Moment bounds for a linear bridge between formally e_g¹ and e_g² ions

The cluster has five orbitals and five electrons, with model parameters in eV:
- ion A: orbitals z² and x²−y² at ε = 2, with z² raised by 1; U = 6, J = 1
- ligand L: orbital z at ε = 0; no interaction
- ion B: orbitals z² and x²−y² at ε = −4, with x²−y² raised by 1; U = 6, J = 1
Each atom has Σ εᵢnᵢ + U Σ nᵢ↑nᵢ↓, plus Kanamori's (U − 5J/2)nᵢnⱼ − 2J Sᵢ·Sⱼ + J(c†ᵢ↑c†ᵢ↓cⱼ↓cⱼ↑ + h.c.) for each pair of its orbitals. The hopping −t Σσ (c†ᵢσ cⱼσ + h.c.) has t = 1.2 for A(z²)–L(z) and B(z²)–L(z).

E(S) is this finite model's lowest energy with total spin S, measured from −2 eV, the rounded minimum without hopping. Do high-degree operators on single atoms or bilinears between atoms give the better lower bound?

Bounds are rounded outwards (lower ones down, upper ones up, after a tiny safety margin that can shift even round values). Gaps and percentages come from the printed numbers, and those marked ≤ are rounded up.

Writing n(s) for n electrons with spin s, the interacting atoms have these lowest energies at and near their fillings:
- A: 0(0) at 0; 1(1/2) at 2; 2(0) at 9.586; 2(1) at 8
- B: 1(1/2) at −4; 2(0) at −2.414; 2(1) at −4; 3(1/2) at 2

Without hopping, a lowest state has 1(1/2) on A, 2(0) on L and 2(1) on B, at 2 − 4. With it, numerical eigenvectors give E(1/2) ≤ −0.64982, E(3/2) ≤ −0.65643 and E(5/2) ≤ 6.0001. For certified lower bounds we minimize ⟨H⟩ over symmetric moments that make ⟨X†Y⟩ positive semidefinite for X and Y in one list for the whole cluster, in a state annihilated by Σnᵢ − 5, by the total Sᶻ − S and S⁺, and by operators that lead to an impossible sector. The list always has 1, c, c† and the bilinears within each atom.

One route adds the bilinears between atoms, which gives the D, Q and G conditions. The other makes each interacting atom's density matrix positive, and adds the spin-½ parts of its cubic operators c†cc and quintic ones c†c†ccc, with adjoints, in which just one orbital, a hopping one, appears an odd number of times. For example, with A's orbitals numbered in order, the commutator of c₁↑ with that atom's energy is 3c₁↑ + 6n₁↓c₁↑ + 3n₂↑c₁↑ + 4n₂↓c₁↑ − S⁻₂c₁↓ + c†₁↓c₂↓c₂↑. Spin dressing adds Sᶻc↑ + S⁻c↓, with an ion's spin and another atom's hopping electron.

constraints | moments for each S | seconds | E(1/2) ≥ | E(3/2) ≥ | gap/|E(1/2)|
atomic density matrices | 91, 91 | 0.2 | −0.765 | −0.7050 | 18%
those + cubic | 155, 155 | 0.4 | −0.6784 | −0.65697 | 4.4%
those + cubic + quintic | 283, 283 | 0.5 | −0.6778 | −0.65696 | 4.3%
DQG | 165, 165 | 0.2 | −0.65048 | −0.65644 | 0.10%
DQG + atomic density matrices | 175, 175 | 0.5 | −0.65041 | −0.65644 | 0.091%
both routes | 335, 335 | 1.0 | −0.65009 | −0.65644 | 0.042%
both + spin dressing | 421, 421 | 1.1 | −0.64995 | −0.65644 | 0.020%

For the doublet, which hopping takes down to −0.650 eV, the atomic route leaves 42 times the gap that DQG does. The trial states put the doublet 6.61 meV above the quartet, and the table proves at least 6.48 meV. These are some uncertified optimal moments for S = 1/2, each rounded on its own, where a hop is Σσ (c†c + h.c.).

mean of | first row | with cubic | DQG | last row | trial state, symmetrized
electrons in A(z²) | 0.125 | 0.082 | 0.061 | 0.060 | 0.060
electrons in A(x²−y²) | 1.000 | 1.000 | 1.000 | 1.000 | 1.000
electrons in L(z) | 1.875 | 1.899 | 1.908 | 1.908 | 1.908
electrons in B(z²) | 1.000 | 1.019 | 1.032 | 1.032 | 1.032
electrons in B(x²−y²) | 1.000 | 1.000 | 1.000 | 1.000 | 1.000
spin squared on A | 0.906 | 0.836 | 0.802 | 0.802 | 0.802
spin squared on B | 2.000 | 1.972 | 1.959 | 1.959 | 1.959
hop A(z²)–L(z) | 0.765 | 0.695 | 0.672 | 0.671 | 0.671
hop L(z)–B(z²) | 0.497 | 0.399 | 0.355 | 0.355 | 0.355
spin product of A and B | −1.042 | −1.000 | −0.987 | −0.988 | −0.988

Scaling every hopping changes the comparison as follows.

S | factor | E(S) ≤ | with cubic | gap | DQG | gap
1/2 | 0.25 | −0.042943 | −0.04370 | 1.8% | −0.042949 | ≤0.02%
1/2 | 0.5 | −0.16968 | −0.1738 | 2.4% | −0.16975 | 0.041%
1/2 | 2 | −2.2985 | −2.481 | 7.9% | −2.3030 | 0.20%
1/2 | 4 | −7.1898 | −7.773 | 8.1% | −7.2010 | 0.16%
3/2 | 0.25 | −0.042975 | −0.042977 | ≤0.01% | −0.042976 | ≤0.01%
3/2 | 0.5 | −0.17017 | −0.17020 | ≤0.02% | −0.17018 | ≤0.01%
3/2 | 2 | −2.35994 | −2.3672 | 0.31% | −2.35995 | ≤0.01%
3/2 | 4 | −7.45080 | −7.4759 | 0.34% | −7.45081 | ≤0.01%